Raising a lower bound with T1 and T2 operators, a few at a time: 4 electrons in 4 orbitals of the acetaldehyde enolate with its C2–H6 bond stretched to 1.35 Å

The acetaldehyde enolate (C₂H₃O⁻, SMILES C=C[O-], with its heavy atoms numbered from the left), with its C2–H6 bond stretched from 1.14 to 1.35 Å. Bond lengths in Å: C2–O 1.26. We keep 4 electrons in 4 localized RHF/cc-pVDZ orbitals, and freeze the other 20. Filled in the mean field: 1 = σ(C2–H6), 2 = π(C1–C2). Empty: 3 = π*(C1–C2–O), 4 = σ*(C2–H6).

Let a_p and b_p remove an up and a down electron from orbital p, and E_pq = a_p†a_q + b_p†b_q. Then H = Σ h_pq E_pq + ½ Σ (pq|rs) (E_pq E_rs − δ_qr E_ps) is defined by these rounded integrals, with h_pq = h_qp and (pq|rs) = (qp|rs) = (rs|pq). Any others are set to zero. That can drop small repulsion integrals, apart from their mean field, which we add to h. With that and the rounding, this H is only a model of the active space. Energies are in millihartree.
h11 = −1530, h22 = −1175, h33 = −917, h44 = −945, h14 = −116, h23 = 96
(11|11) = 603, (11|22) = 299, (11|33) = 378, (11|44) = 560, (22|22) = 458, (22|33) = 411, (22|44) = 321, (33|33) = 496, (33|44) = 428, (44|44) = 582
(12|12) = 7, (13|13) = 20, (14|14) = 148, (23|23) = 100, (24|24) = 7, (34|34) = 23
(11|14) = −4, (11|23) = −74, (22|14) = 63, (22|23) = 42, (33|14) = 106, (33|23) = −53, (44|14) = 39, (44|23) = −90
(12|13) = −11, (12|24) = 6, (12|34) = −10, (13|24) = −10, (13|34) = 19, (14|23) = −34, (24|34) = −11

E₀ is the lowest energy of this finite-basis H for 4 electrons with total spin 0. ⟨H⟩ is linear in the moments γ_pq = ⟨E_pq⟩ and Γ(pq|rs) = ⟨E_pq E_rs⟩ − δ_qr γ_ps, the spin-free one- and two-electron reduced density matrices (RDMs). As H is real, we can take the state to be real, with γ_pq = γ_qp and Γ(pq|rs) = Γ(rs|pq) = Γ(qp|sr). Minimizing ⟨H⟩ over all values of the moments that meet a chosen set of necessary conditions is a semidefinite program, and gives a lower bound (the variational 2-RDM method, or bootstrap).

Our operators are the excitations E_pq, the triplet excitations M_pq = √6 b_p†a_q, the singlet pairs S_pq = b_q a_p + b_p a_q, the triplet pairs T_pq = √6 a_q a_p, the hole pairs S† and T†, and c_p = √2 a_p and c†. The square roots only clear fractions. Averaging a state over all directions of its spin leaves γ and Γ unchanged, so we always do so, for trial states too. Then γ and Γ determine the averages of our operators' products, through ⟨a_p†a_q⟩ = γ_pq/2, ⟨a_p†b_r†b_s a_q⟩ = [2Γ(pq|rs) + Γ(ps|rq)]/6 and ⟨a_p†a_r†a_s a_q⟩ = [Γ(pq|rs) − Γ(ps|rq)]/6, and the same with a and b exchanged.

The N-representability conditions that we impose are:
- Sum rules, two for the number of electrons and one for the total spin: Σ γ_pp = 4, Σ_r Γ(pq|rr) = 3γ_pq and Σ_r Γ(pr|rq) = 0.
- The square O†O has ⟨O†O⟩ ≥ 0 for every real combination O of the operators in a chosen basis, so that their moment matrix ⟨A†B⟩ is positive semidefinite. It has a block for each type of operator, and the constant 1 counts as type E. Complete blocks give the P (S, T), Q (S†, T†) and G (E, M) conditions.

For a cubic operator O, the three-body terms cancel in the anticommutator {O†, O} = O†O + OO†, which we take as its square. So ⟨{O†, O}⟩ ≥ 0 is one more condition on the same moments (Erdahl). Cubic operators in the basis get blocks of their own, with entries ⟨{A†, B}⟩. The blocks Ec and Ma hold the products E_pq c_r (spin 1/2) and M_pq a_r (spin 3/2), and if complete they give the T2 condition. Sc and Ta hold S_pq c_r (spin 1/2) and T_pq a_r (spin 3/2), and give T1. Not all are independent, as S_pq c_r + S_qr c_p + S_rp c_q = 0.

This H is small enough to diagonalize, so we do that first. To make a trial state, we take the main kets of the exact lowest state, and optimize and round their amplitudes. This trial state, which we don't normalize, gives an upper bound. In its kets, pq creates the singlet pair a_p†b_q† + a_q†b_p†, and pp creates a_p†b_p†.
ψ = 500|11 22⟩ − 61|11 33⟩ − 58|22 44⟩ − 14|11 23⟩ − 8|12 34⟩ + 7|33 44⟩ + 6|14 23⟩ − 6|22 33⟩ + 3|14 33⟩ + 2|14 22⟩
Its energy is U ≈ −3199.368, and its correlation energy, counted from its first ket, is 32. The orbitals hold 1.97, 1.97, 0.03 and 0.03 electrons. By the gap we mean U minus the lower bound, and by a gain or loss a rise or fall of the lower bound. We also use E₀ to judge our progress and decide when to stop.

We start with every linear and quadratic operator in the basis. The bound is then −3200.558.

At each step we look for single operators or small groups that would rule out the current minimizer, and shortlist them, mainly by cheap estimates that use ψ. We try each candidate by solving again, and keep the one that raises the bound most per operator. Those that we show or work through are picked afterwards: the winner, and a sample that favours large gains and violations. Choices are made before rounding, and ties or very near ties are broken arbitrarily. Gains, losses and computed bounds follow from the rounded gaps, so a very small gain or loss shows as zero. Moments, matrix entries, weights and other diagnostics are each rounded from unrounded values, so they can disagree in the last digits, or show as zero when small. Numbers are computed in floating point unless they are called proved. Proved bounds are rounded outwards, and the windows between them come from the printed numbers, as do percentages. By the minimizer we mean the optimal moments, taken near their analytic centre if they aren't unique.

The dual solution is a certificate: it writes ⟨H⟩ as the bound plus nonnegative terms, such as weighted squares. A term's slack is its value in ψ, so the slacks add up to the gap and show where the bound, or ψ, falls short. In a tight certificate, an operator's square can therefore have a large weight only if the operator nearly annihilates ψ. A certificate's split into squares isn't unique, so squares that we quote in different places can come from different splits. If a square averages to −v at the minimizer, forcing it up to zero should raise the bound by about kv²/2, where k is its stiffness. A new operator often gains more than that, since it allows other squares too. One extra solve gives the stiffness of every square: 1/k = gᵀ(∇²Φ)⁻¹g, where g is the gradient of that average with respect to the independent moments, and Φ = −μ Σ log det is the interior-point solver's barrier, summed over the blocks and scalar inequalities, at the central path's point with μ = gap/200.

Step 1. The gap is 1.190. We try 23 candidates, and show 6.
Slack in each block or other part of the certificate, leaving out any that rounds to zero: E 0.61, M 0.30, S 0.09, S† 0.09, T 0.05, T† 0.05.
Terms with most slack, taking at most one from each block: the square of E12 + 0.99 E34 − 0.93 E21 − 0.92 E43 + … with weight 9.0 has 0.32; the square of M33 + 0.49 M22 + 0.39 M44 + 0.32 M23 + … with weight 92 has 0.21; the square of S11† − 0.78 S23† + 0.61 S14† + 0.17 S22† + … with weight 17 has 0.07.
add | lowest eigenvector of the enlarged matrix | eigenvalue −v | eigenvector's square in ψ | k | kv²/2 | gain
E13c4, E31c4 | E31c4 + 0.024 E13c4 | −0.0046 | 0.00070 | 55000 | 0.58 | 0.234
E24c1 | E24c1 | −0.0024 | 0.00072 | 16000 | 0.046 | 0.030
E31c4 | E31c4 | −0.0024 | 0.00072 | 64000 | 0.18 | 0.103
M11a3, M12a4, M22a3 | 0.7 M22a3 − 0.6 M11a3 + 0.3 M12a4 | −0.012 | 0.0011 | 5300 | 0.38 | 0.445
M32a3, M41a3 | M32a3 + 0.2 M41a3 | −0.0069 | 0.00091 | 24000 | 0.57 | 0.521
S34c1, S44c2 | S34c1 − 0.2 S44c2 | −0.0082 | 0.0010 | 13000 | 0.44 | 0.485
We keep M32a3 and M41a3.

Step 2. The gap is 0.669. We try 23 candidates, and show 8.
Slack by part: E 0.42, M 0.02, S 0.07, S† 0.05, T 0.05, T† 0.05, Ma 0.01.
Terms with most slack: the square of E23 + 0.93 E22 + 0.87 E33 − 1.93 + … with weight 168 has 0.13; the square of T14 − 0.14 T23 with weight 44 has 0.05.
(a) The minimizer has Γ(34|34) = 0.009 (0.003 in ψ; coefficient 23 in ⟨H⟩, counting every term with this moment) and γ33 = 0.0340 (0.0334 in ψ). For A = S33c2 and B = S44c2,
⟨{A†, A}⟩ = 8 − 4γ22 − 8γ33 + 4Γ(22|33) + 4Γ(33|33) = −0.003
⟨{A†, B}⟩ = 4Γ(34|34) = 0.035, ⟨{B†, B}⟩ = 8 − 4γ22 − 8γ44 + 4Γ(22|44) + 4Γ(44|44) = 0.22
So O = A − 0.2B has ⟨{O†, O}⟩ = −0.0082, against 0.0058 in ψ.
Adding S33c2 and S44c2 would give the enlarged matrix the lowest eigenvalue −0.0080, whose eigenvector's square has stiffness 12000, which suggests a gain of 0.38. They gain 0.277, and separately they gain 0.078 and 0.000.
(b) The minimizer has Γ(33|44) = 0.007 (0.003 in ψ) and Γ(34|34) = 0.009 (0.003 in ψ; coefficient 23 in ⟨H⟩). For A = M31a4 and B = M41a3,
⟨{A†, A}⟩ = 3γ33 − 2Γ(11|33) + Γ(11|44) − Γ(13|31) − Γ(14|41) − 2Γ(33|44) − Γ(34|43) = −0.0019
⟨{A†, B}⟩ = −3Γ(34|34) = −0.026, ⟨{B†, B}⟩ = 3γ44 + Γ(11|33) − 2Γ(11|44) − Γ(13|31) − Γ(14|41) − 2Γ(33|44) − Γ(34|43) = 0.16
So O = A + 0.2B has ⟨{O†, O}⟩ = −0.0059, against 0.0044 in ψ.
Adding M31a4 would give eigenvalue −0.0075 and stiffness 22000, so we expect 0.62. It gains 0.278.
(c) The minimizer has γ33 = 0.0340 (0.0334 in ψ) and Γ(22|33) = 0.0034 (0.0044 in ψ). For A = S33c2,
⟨{A†, A}⟩ = 8 − 4γ22 − 8γ33 + 4Γ(22|33) + 4Γ(33|33) = −0.0026
So O = A has ⟨{O†, O}⟩ = −0.0026, against 0.0011 in ψ.
Adding S33c2 would give eigenvalue −0.0026 and stiffness 38000, so we expect 0.13. It gains 0.078.
Gains from other candidates: E24c1 → 0.004; M11a2 → 0.075; M12a3 and M31a2 → 0.210; M42a4 → 0.075; S24c3 → 0.001.
We keep M31a4, which takes two electrons from σ(C2–H6) and σ*(C2–H6) and puts one into π*(C1–C2–O). Since M31a4 takes an electron from the nearly empty σ*(C2–H6), and its adjoint puts an electron into the nearly full σ(C2–H6), both nearly annihilate ψ, and its square averages to only 0.0008 there. The new certificate has M31a4 in the square of M31a4 + 0.07 M41a3 + 0.03 M32a3, with weight 122, and its cross terms with M31a4 supply −6.7 of the coefficient −20 of Γ(13|42) in ⟨H⟩.

Step 3. The gap is 0.391. We try 22 candidates, and show 10.
Slack by part: E 0.207, M 0.015, S 0.018, S† 0.058, T 0.009, T† 0.010, Ma 0.074.
Terms with most slack: the square of E14 − 0.78 E23 − 0.16 E22 + 0.38 + … with weight 194 has 0.12; the square of M31a4 + 0.26 M32a3 + 0.1 M41a3 with weight 117 has 0.06.
(a) The minimizer has Γ(12|34) = 0.0215 (0.0205 in ψ; coefficient −20 in ⟨H⟩) and Γ(14|32) = −0.0196 (−0.0189 in ψ; coefficient −68 in ⟨H⟩). For A = M42a4 and B = M41a3,
⟨{A†, A}⟩ = 3γ44 − Γ(22|44) − 2Γ(24|42) − 3Γ(44|44) = 0.00935
⟨{A†, B}⟩ = Γ(12|34) − Γ(14|32) = 0.0411, ⟨{B†, B}⟩ = 3γ44 + Γ(11|33) − 2Γ(11|44) − Γ(13|31) − Γ(14|41) − 2Γ(33|44) − Γ(34|43) = 0.171
So O = A − 0.24B has ⟨{O†, O}⟩ = −0.00053, against 0.00026 in ψ.
Adding M42a4 would give eigenvalue −0.00068 and stiffness 7500, so we expect 0.002. It gains 0.005.
(b) The minimizer has Γ(13|13) = −0.044 (−0.023 in ψ; coefficient 20 in ⟨H⟩) and Γ(11|33) = 0.0639 (0.0631 in ψ). For A = M31a4 and B = M13a4,
⟨{A†, A}⟩ = 3γ33 − 2Γ(11|33) + Γ(11|44) − Γ(13|31) − Γ(14|41) − 2Γ(33|44) − Γ(34|43) = 0.0007
⟨{A†, B}⟩ = −3Γ(13|13) = 0.132, ⟨{B†, B}⟩ = 3γ11 − 2Γ(11|33) − 2Γ(11|44) − Γ(13|31) − Γ(14|41) + Γ(33|44) − Γ(34|43) = 5.81
So O = A − 0.02B has ⟨{O†, O}⟩ = −0.0023, against 0.00037 in ψ.
Adding M13a4 would give eigenvalue −0.0026 and stiffness 15000, so we expect 0.051. It gains 0.129.
(c) The minimizer has Γ(13|13) = −0.044 (−0.023 in ψ; coefficient 20 in ⟨H⟩) and Γ(13|31) = −0.0331 (−0.0327 in ψ; coefficient 20 in ⟨H⟩). For A = E31c4 and B = E13c4,
⟨{A†, A}⟩ = 2γ33 + Γ(11|44) + 2Γ(13|31) − Γ(33|44) = 0.0006
⟨{A†, B}⟩ = 2Γ(13|13) = −0.088, ⟨{B†, B}⟩ = 2γ11 − Γ(11|44) + 2Γ(13|31) + Γ(33|44) = 3.88
So O = A + 0.02B has ⟨{O†, O}⟩ = −0.0014, against 0.00041 in ψ.
Adding E13c4 and E31c4 would give eigenvalue −0.0014 and stiffness 19000, so we expect 0.019. They gain 0.017, though neither helps alone.
Gains from other candidates: M11a2 → 0.005; M11a3 → 0.006; M12a3, M21a2 and M31a2 → 0.066; M21a4 → 0.006; M43a4 → 0.005; S11c2 and S33c2 → 0.102; S11c4 and S33c4 → 0.055.
We keep M13a4, which takes two electrons from π*(C1–C2–O) and σ*(C2–H6) and puts one into σ(C2–H6). To see why M31a4 and M13a4 go together, note that (M31a4)†|22 33⟩ = −(M13a4)†|11 22⟩. These kets have amplitudes −6 and 500 in ψ, so they cancel in the adjoint of M31a4 − 0.012 M13a4. Its square averages to 0.0000008 in ψ, against 0.00084 for M31a4 alone. The new certificate has M13a4 in the square of M31a4 + 0.18 M32a3 + 0.05 M41a3 − 0.01 M13a4, with weight 139, and its cross terms with M13a4 supply 8.5 of the coefficient 20 of Γ(13|13) in ⟨H⟩.

Step 4. The gap is 0.262. We try 22 candidates, and show 9.
Slack by part: E 0.200, M 0.008, S 0.004, S† 0.022, Ma 0.028.
Terms with most slack: the square of E14 − 0.76 E23 + 0.15 E41 + 0.35 + … with weight 199 has 0.12.
(a) The minimizer has Γ(12|31) = 0.0492 (0.0473 in ψ; coefficient −22 in ⟨H⟩) and γ44 = 0.0295 (0.0288 in ψ). For A = S12c4, B = S13c4 and C = S11c3,
⟨{A†, A}⟩ = 4 − 2γ11 − 2γ22 − 2γ44 + 2Γ(11|22) + Γ(11|44) + 2Γ(12|21) + Γ(22|44) = 0.0078
⟨{A†, B}⟩ = −2γ23 + 2Γ(11|23) + 2Γ(12|31) + Γ(23|44) = 0.0026, ⟨{B†, B}⟩ = 4 − 2γ11 − 2γ33 − 2γ44 + 2Γ(11|33) + Γ(11|44) + 2Γ(13|31) + Γ(33|44) = 0.0001
⟨{A†, C}⟩ = 2Γ(12|34) = 0.042, ⟨{B†, C}⟩ = 2γ14 − 2Γ(11|14) + 2Γ(13|34) = 0.001, ⟨{C†, C}⟩ = 8 − 8γ11 − 4γ33 + 4Γ(11|11) + 4Γ(11|33) = 0.23
So O = A − B − 0.2C has ⟨{O†, O}⟩ = −0.0045, against 0.00026 in ψ.
Adding S11c3, S12c4 and S13c4 would give eigenvalue −0.0024 and stiffness 6600, so we expect 0.019. They gain 0.007, though none of them helps alone.
(b) The minimizer has Γ(12|31) = 0.0492 (0.0473 in ψ; coefficient −22 in ⟨H⟩) and Γ(24|43) = −0.0019 (−0.0005 in ψ; coefficient −22 in ⟨H⟩). For A = M11a3, B = M32a3, C = M43a4 and D = M12a4,
⟨{A†, A}⟩ = 3γ11 − 3Γ(11|11) − Γ(11|33) − 2Γ(13|31) = 0.0097
⟨{A†, B}⟩ = −Γ(11|23) − 2Γ(12|31) = −0.0024, ⟨{B†, B}⟩ = 3γ33 − Γ(22|33) − 2Γ(23|32) − 3Γ(33|33) = 0.0030
⟨{A†, C}⟩ = Γ(11|44) + 2Γ(14|41) = 0.0045, ⟨{B†, C}⟩ = Γ(23|44) + 2Γ(24|43) = −0.0018, ⟨{C†, C}⟩ = 3γ44 − Γ(33|44) − 2Γ(34|43) − 3Γ(44|44) = 0.0024
⟨{A†, D}⟩ = Γ(12|34) − Γ(14|32) = 0.0406, ⟨{B†, D}⟩ = −2Γ(13|34) − Γ(14|33) = 0.0030, ⟨{C†, D}⟩ = −Γ(12|34) − 2Γ(14|32) = 0.0180, ⟨{D†, D}⟩ = 3γ11 − 2Γ(11|22) − 2Γ(11|44) − Γ(12|21) − Γ(14|41) + Γ(22|44) − Γ(24|42) = 0.171
So O = A + 0.8B + 0.6C − 0.3D has ⟨{O†, O}⟩ = −0.0046, against 0.00075 in ψ.
Adding M11a3, M12a4 and M43a4 would give eigenvalue −0.0029 and stiffness 3300, so we expect 0.014. They gain 0.057, and separately they gain 0.004, 0.006 and 0.002.
Gains from other candidates: M11a2, M11a3 and M12a4 → 0.025; M11a3 and M12a4 → 0.020; M12a4 and M43a4 → 0.009; M21a4 → 0.012; M41a2 → 0.012; M42a4 → 0.004; M43a4 → 0.002.
We keep M11a3, M12a4 and M43a4. The new certificate has M12a4 in the square of M11a3 + 0.68 M43a4 + 0.3 M32a3 − 0.29 M12a4 + …, with weight 75, and its cross terms with M12a4 supply −14 of the coefficient −20 of Γ(12|34) in ⟨H⟩.

Step 5. The gap is 0.205. We try 23 candidates, and show 10.
(a) For A = M11a4 and B = M21a3,
⟨{A†, A}⟩ = 3γ11 − 3Γ(11|11) − Γ(11|44) − 2Γ(14|41) = 0.002900
⟨{A†, B}⟩ = −2Γ(12|34) − Γ(14|32) = −0.02232, ⟨{B†, B}⟩ = 3γ22 − 2Γ(11|22) + Γ(11|33) − Γ(12|21) − Γ(13|31) − 2Γ(22|33) − Γ(23|32) = 0.1680
So O = A + 0.13B has ⟨{O†, O}⟩ = −0.000064, against 0.000010 in ψ.
Adding M11a4 and M21a3 would give eigenvalue −0.000066 and stiffness 280000, so we expect 0.001. They gain 0.001.
(b) The minimizer has Γ(11|33) = 0.0635 (0.0631 in ψ). For A = M31a4, B = M11a2, C = M32a3 and D = M13a4,
⟨{A†, A}⟩ = 3γ33 − 2Γ(11|33) + Γ(11|44) − Γ(13|31) − Γ(14|41) − 2Γ(33|44) − Γ(34|43) = 0.00105
⟨{A†, B}⟩ = −Γ(12|43) − 2Γ(13|42) = −0.001286, ⟨{B†, B}⟩ = 3γ11 − 3Γ(11|11) − Γ(11|22) − 2Γ(12|21) = 0.00198
⟨{A†, C}⟩ = Γ(12|43) − Γ(13|42) = 0.00156, ⟨{B†, C}⟩ = Γ(11|33) + 2Γ(13|31) = −0.00240, ⟨{C†, C}⟩ = 3γ33 − Γ(22|33) − 2Γ(23|32) − 3Γ(33|33) = 0.00296
⟨{A†, D}⟩ = −3Γ(13|13) = 0.0754, ⟨{B†, D}⟩ = Γ(13|24) − Γ(14|23) = −0.0700, ⟨{C†, D}⟩ = 2Γ(13|24) + Γ(14|23) = 0.096, ⟨{D†, D}⟩ = 3γ11 − 2Γ(11|33) − 2Γ(11|44) − Γ(13|31) − Γ(14|41) + Γ(33|44) − Γ(34|43) = 5.81
So O = A + 0.8B + 0.4C − 0.01D has ⟨{O†, O}⟩ = −0.00013, against 0.00025 in ψ.
Adding M11a2 would give eigenvalue −0.00014 and stiffness 76000, so we expect 0.001. It gains 0.008.
Gains from other candidates: M21a4 → 0.003; M31a2, M31a3 and M32a4 → 0.009; M42a4 → 0.008; S12c3, S22c1 and S23c1 → 0.025; S12c4, S13c4 and S22c3 → 0.005; S13c2 and S22c1 → 0.014; S14c3, S22c3 and S44c2 → 0.003; S22c1, S22c4 and S23c1 → 0.022.
We keep M11a2, which takes two electrons from σ(C2–H6) and π(C1–C2) and puts one into σ(C2–H6).

Step 6. The gap is 0.197. We try 22 candidates, and show 8.
Slack by part: E 0.108, M 0.005, S 0.042, S† 0.015, Ma 0.027.
Terms with most slack: the square of E23 − 0.4 E14 − 0.16 E33 + 0.14 E32 + … with weight 200 has 0.11; the square of S34 + 0.06 S13 − 0.04 S12 + … with weight 92 has 0.029.
(a) The minimizer has Γ(22|33) = 0.00415 (0.00437 in ψ) and Γ(12|12) = 0.0038 (0.0028 in ψ; coefficient 7 in ⟨H⟩). For A = S22c3 and B = S11c3,
⟨{A†, A}⟩ = 8 − 8γ22 − 4γ33 + 4Γ(22|22) + 4Γ(22|33) = 0.00093
⟨{A†, B}⟩ = 4Γ(12|12) = 0.01520, ⟨{B†, B}⟩ = 8 − 8γ11 − 4γ33 + 4Γ(11|11) + 4Γ(11|33) = 0.229
So O = A − 0.07B has ⟨{O†, O}⟩ = −0.000076, against 0.00063 in ψ.
Adding S11c3 and S22c3 would give eigenvalue −0.000080 and stiffness 52000, so we expect less than 0.001. They gain 0.000.
(b) The minimizer has Γ(13|31) = −0.03302 (−0.03267 in ψ; coefficient 20 in ⟨H⟩). For A = M11a2, B = M32a3, C = M12a4 and D = M41a2,
⟨{A†, A}⟩ = 3γ11 − 3Γ(11|11) − Γ(11|22) − 2Γ(12|21) = 0.00205
⟨{A†, B}⟩ = Γ(11|33) + 2Γ(13|31) = −0.00236, ⟨{B†, B}⟩ = 3γ33 − Γ(22|33) − 2Γ(23|32) − 3Γ(33|33) = 0.00293
⟨{A†, C}⟩ = 3Γ(11|14) + Γ(12|24) − Γ(14|22) = −0.0040, ⟨{B†, C}⟩ = −2Γ(13|34) − Γ(14|33) = 0.0021, ⟨{C†, C}⟩ = 3γ11 − 2Γ(11|22) − 2Γ(11|44) − Γ(12|21) − Γ(14|41) + Γ(22|44) − Γ(24|42) = 0.172
⟨{A†, D}⟩ = 3γ14 − 3Γ(11|14) − Γ(12|24) − 2Γ(14|22) = −0.029, ⟨{B†, D}⟩ = 2Γ(13|34) + Γ(14|33) = −0.002, ⟨{C†, D}⟩ = 3Γ(14|14) = −0.69, ⟨{D†, D}⟩ = 3γ44 + Γ(11|22) − 2Γ(11|44) − Γ(12|21) − Γ(14|41) − 2Γ(22|44) − Γ(24|42) = 5.81
So O = A + 0.7B + 0.07C + 0.01D has ⟨{O†, O}⟩ = −0.00032, against 0.000074 in ψ.
Adding M41a2 would give eigenvalue −0.00029 and stiffness 520000, so we expect 0.022. It gains 0.019.
(c) The minimizer has γ44 = 0.0293 (0.0288 in ψ) and Γ(13|31) = −0.03302 (−0.03267 in ψ; coefficient 20 in ⟨H⟩). For A = S13c4 and B = S22c3,
⟨{A†, A}⟩ = 4 − 2γ11 − 2γ33 − 2γ44 + 2Γ(11|33) + Γ(11|44) + 2Γ(13|31) + Γ(33|44) = 0.00009
⟨{A†, B}⟩ = −2Γ(12|42) = 0.00062, ⟨{B†, B}⟩ = 8 − 8γ22 − 4γ33 + 4Γ(22|22) + 4Γ(22|33) = 0.0009
So O = A − 0.5B has ⟨{O†, O}⟩ = −0.00031, against 0.00016 in ψ.
Adding S13c4 and S22c3 would give eigenvalue −0.00024 and stiffness 49000, so we expect 0.001. They gain 0.002, though neither helps alone.
Gains from other candidates: M21a4 → 0.007; S12c3, S22c1 and S23c1 → 0.031; S12c4, S13c4 and S22c3 → 0.004; S13c2 and S22c1 → 0.016; S22c1, S22c4 and S23c1 → 0.021.
We keep M41a2, which takes two electrons from σ(C2–H6) and π(C1–C2) and puts one into σ*(C2–H6).

Step 7. The gap is 0.178. We try 16 candidates.
As a check, we then solve for each operator not yet in block Ma, with these gains: M11a4 → 0.000; M12a3 → 0.000; M21a2 → 0.000; M21a3 → 0.000; M21a4 → 0.006; M22a3 → 0.000; M22a4 → 0.000; M23a4 → 0.000; M31a2 → 0.000; M31a3 → 0.000; M32a4 → 0.000; M33a4 → 0.000; M41a4 → 0.000; M42a3 → 0.000; M42a4 → 0.000.
The best of these is also the best of our candidates. We keep M21a4, which takes two electrons from σ(C2–H6) and σ*(C2–H6) and puts one into π(C1–C2). Since M21a4 takes an electron from the nearly empty σ*(C2–H6), and its adjoint puts an electron into the nearly full σ(C2–H6), both nearly annihilate ψ, and its square averages to only 0.0008 there. The new certificate has M21a4 in the square of M21a4 − 0.55 M43a4 + 0.49 M11a3 + 0.04 M41a3 + …, with weight 45, and its cross terms with M21a4 supply −10 of the coefficient −22 of Γ(24|34) in ⟨H⟩.

Step 8. The gap is 0.172. We try 8 candidates, and show 4.
Gains from some candidates: M21a3, M23a4 and M33a4 → 0.013; S11c4, S23c4 and S44c1 → 0.002; S13c2 and S22c1 → 0.003; S23c4, S33c1 and S33c4 → 0.010.
A larger group can help where its members can't. So when progress is slow, we may also add many of a block's operators at once, and repeatedly drop those that the certificate needs least. Of the groups along the way that are small enough for one step (never over 14) and keep over 15% of the gain that the pruning starts with, we take the one that gains most per operator. Blocks that are hardly violated or lack fewer than four operators are left out. A dash means that the operators added gain too little to be worth pruning, or that pruning left no such group.
block | lowest eigenvalue if complete | missing operators | gain from all | group left by pruning | its gain | per operator
Ec | −0.0011 | 64 | 0.139 | – | – | –
Ma | −0.0012 | 14 | 0.038 | M11a4, M21a2, M23a4, M31a2, M32a4, M33a4, M41a4 | 0.034 | 0.0049
Sc | −0.0013 | 24 | 0.038 | S13c2, S22c1, S23c4, S24c3, S33c1, S33c4 | 0.029 | 0.0048
We keep S13c2, S22c1, S23c4, S24c3, S33c1 and S33c4.

Step 9. The gap is 0.143. We try 7 candidates, and show 5.
Slack by part: E 0.071, M 0.002, S 0.043, S† 0.009, Ma 0.012, Sc 0.006.
(a) The minimizer has γ44 = 0.0292 (0.0288 in ψ) and Γ(24|42) = −0.0289 (−0.0284 in ψ; coefficient 7 in ⟨H⟩). For A = S24c3, B = S11c4 and C = S33c4,
⟨{A†, A}⟩ = 4 − 2γ22 − 2γ33 − 2γ44 + Γ(22|33) + 2Γ(22|44) + 2Γ(24|42) + Γ(33|44) = 0.00160
⟨{A†, B}⟩ = −2Γ(12|13) = 0.00113, ⟨{B†, B}⟩ = 8 − 8γ11 − 4γ44 + 4Γ(11|11) + 4Γ(11|44) = 0.00129
⟨{A†, C}⟩ = 2γ23 − 2Γ(23|33) − 2Γ(23|44) − 2Γ(24|43) = −0.1081, ⟨{B†, C}⟩ = 4Γ(13|13) = −0.0951, ⟨{C†, C}⟩ = 8 − 8γ33 − 4γ44 + 4Γ(33|33) + 4Γ(33|44) = 7.75
So O = A + 0.9B + 0.025C has ⟨{O†, O}⟩ = −0.00016, against 0.000065 in ψ.
Adding S11c4 would give eigenvalue −0.00033 and stiffness 40000, so we expect 0.002. It gains 0.004.
(b) The minimizer has γ44 = 0.0292 (0.0288 in ψ) and Γ(33|44) = 0.0028 (0.0032 in ψ). For A = S23c4, B = S33c1, C = S12c3 and D = S33c4,
⟨{A†, A}⟩ = 4 − 2γ22 − 2γ33 − 2γ44 + 2Γ(22|33) + Γ(22|44) + 2Γ(23|32) + Γ(33|44) = 0.012021
⟨{A†, B}⟩ = 2Γ(14|32) = −0.03747, ⟨{B†, B}⟩ = 8 − 4γ11 − 8γ33 + 4Γ(11|33) + 4Γ(33|33) = 0.2225
⟨{A†, C}⟩ = γ14 − Γ(12|24) + Γ(13|34) − Γ(14|22) = −0.00218, ⟨{B†, C}⟩ = 2γ23 − 2Γ(11|23) − 2Γ(12|31) − 2Γ(23|33) = −0.0115, ⟨{C†, C}⟩ = 4 − 2γ11 − 2γ22 − 2γ33 + 2Γ(11|22) + Γ(11|33) + 2Γ(12|21) + Γ(22|33) = 0.0087
⟨{A†, D}⟩ = −4γ23 + 4Γ(23|33) + 2Γ(23|44) = 0.21687, ⟨{B†, D}⟩ = −4γ14 + 4Γ(14|33) = −0.0406, ⟨{C†, D}⟩ = −2Γ(13|24) − 2Γ(14|23) = −0.1707, ⟨{D†, D}⟩ = 8 − 8γ33 − 4γ44 + 4Γ(33|33) + 4Γ(33|44) = 7.746
So O = A + 0.16B − 0.1C − 0.03D has ⟨{O†, O}⟩ = −0.000058, against 0.000088 in ψ.
Adding S12c3 would give eigenvalue −0.00014 and stiffness 470000, so we expect 0.005. It gains 0.005.
Gains from other candidates: S22c4 → 0.005; S23c1 → 0.005; S44c1 → 0.003.
We keep S12c3, which takes three electrons from σ(C2–H6), π(C1–C2) and π*(C1–C2–O).

Step 10. The gap is 0.138. We try 5 candidates, and show 2.
Terms with most slack: the square of E14 − 0.73 E23 + 0.14 E41 + 0.34 + … with weight 113 has 0.065; the square of S34 + 0.06 S13 − 0.04 S12 − 0.03 S24 with weight 99 has 0.031.
The minimizer has γ44 = 0.0293 (0.0288 in ψ). For A = S23c4, B = S11c4, C = S33c1 and D = S33c4,
⟨{A†, A}⟩ = 4 − 2γ22 − 2γ33 − 2γ44 + 2Γ(22|33) + Γ(22|44) + 2Γ(23|32) + Γ(33|44) = 0.01209
⟨{A†, B}⟩ = 4Γ(12|13) = −0.00224, ⟨{B†, B}⟩ = 8 − 8γ11 − 4γ44 + 4Γ(11|11) + 4Γ(11|44) = 0.00131
⟨{A†, C}⟩ = 2Γ(14|32) = −0.0375, ⟨{B†, C}⟩ = −4Γ(13|43) = 0.0002, ⟨{C†, C}⟩ = 8 − 4γ11 − 8γ33 + 4Γ(11|33) + 4Γ(33|33) = 0.222
⟨{A†, D}⟩ = −4γ23 + 4Γ(23|33) + 2Γ(23|44) = 0.2167, ⟨{B†, D}⟩ = 4Γ(13|13) = −0.0950, ⟨{C†, D}⟩ = −4γ14 + 4Γ(14|33) = −0.041, ⟨{D†, D}⟩ = 8 − 8γ33 − 4γ44 + 4Γ(33|33) + 4Γ(33|44) = 7.75
So O = A − 0.9B + 0.16C − 0.04D has ⟨{O†, O}⟩ = −0.00044, against 0.000048 in ψ.
Adding S11c4 would give eigenvalue −0.00029 and stiffness 40000, so we expect 0.002. It gains 0.002.
Gains from other candidates: S44c1 → 0.001.
We keep S11c4, which takes three electrons from σ(C2–H6) and σ*(C2–H6). The new certificate has S11c4 in the square of S13c2 − 0.84 S23c4 + 0.29 S11c4 − 0.15 S33c1 + …, with weight 30, and its cross terms with S11c4 supply 11 of the coefficient 38 of Γ(13|43) in ⟨H⟩.

At step 10 we also tried adding many operators at once and pruning them, but got no better small group. With 18 operators added, the bound is −3199.504 and the gap is 0.136. We stop here, after trying two more steps and undoing them, because they gain little per operator. The first one's best candidate, S44c1, would gain only 0.002. Adding many operators at once and pruning them gives no better small group.

To judge what completing one block would gain, we can add up kv²/2 over the negative eigenvectors that it would have at the last minimizer:
block | lowest eigenvalue | Σ kv²/2 | gain
Ec | −0.0012 | 0.032 | 0.103
Ma | −0.00010 | <0.001 | 0.002
Sc | −0.00012 | <0.001 | 0.002
Ta | 0 | 0 | 0.000
Completing every cubic block would leave a gap of 0.033.

To see which of the first 9 choices still matter, we take each out of the final basis in turn:
operators | gain when added | loss if removed now
M32a3, M41a3 | 0.521 | 0.012
M31a4 | 0.278 | 0.005
M13a4 | 0.129 | 0.004
M11a3, M12a4, M43a4 | 0.057 | 0.027
M11a2 | 0.008 | 0.002
M41a2 | 0.019 | 0.005
M21a4 | 0.006 | 0.007
S13c2, S22c1, S23c4, S24c3, S33c1, S33c4 | 0.029 | 0.036
S12c3 | 0.005 | 0.003

The sum-of-squares certificate for the conditions that we chose, rounded to rational numbers and verified in exact arithmetic, proves E₀ ≥ −3199.504. These are some of its main squares:
weight | operator | slack
153 | S44 + 0.16 S33 + 0.14 S14 + 0.12 S11 + … | 0.011
109 | E14 − 0.75 E23 + 0.14 E41 + 0.34 + … | 0.064
115 | M32a3 − 0.73 M11a2 + 0.6 M11a3 + 0.45 M31a4 + … | 0.005
51 | S24c3 − 0.47 S13c2 − 0.41 S23c4 + 0.12 S12c3 + … | 0.005
43 | M21a4 + 0.86 M11a2 + 0.62 M43a4 + 0.45 M11a3 + … | 0.007
40 | S13c2 − 0.65 S23c4 + 0.25 S11c4 + 0.14 S12c3 + … | 0.001
Note that E14|22 44⟩ = E41|11 22⟩. These kets have amplitudes −58 and 500 in ψ, so they cancel in E14 + 0.12 E41. Its square averages to 0.0034 in ψ, against 0.030 for E14 alone.

With the trial state, we have proved −3199.504 ≤ E₀ ≤ −3199.367, a window of 0.137, or 0.43% of ψ's correlation energy. Our earlier diagonalization gave E₀ ≈ −3199.387, so the lower bound is off by 0.117 and the upper by 0.020.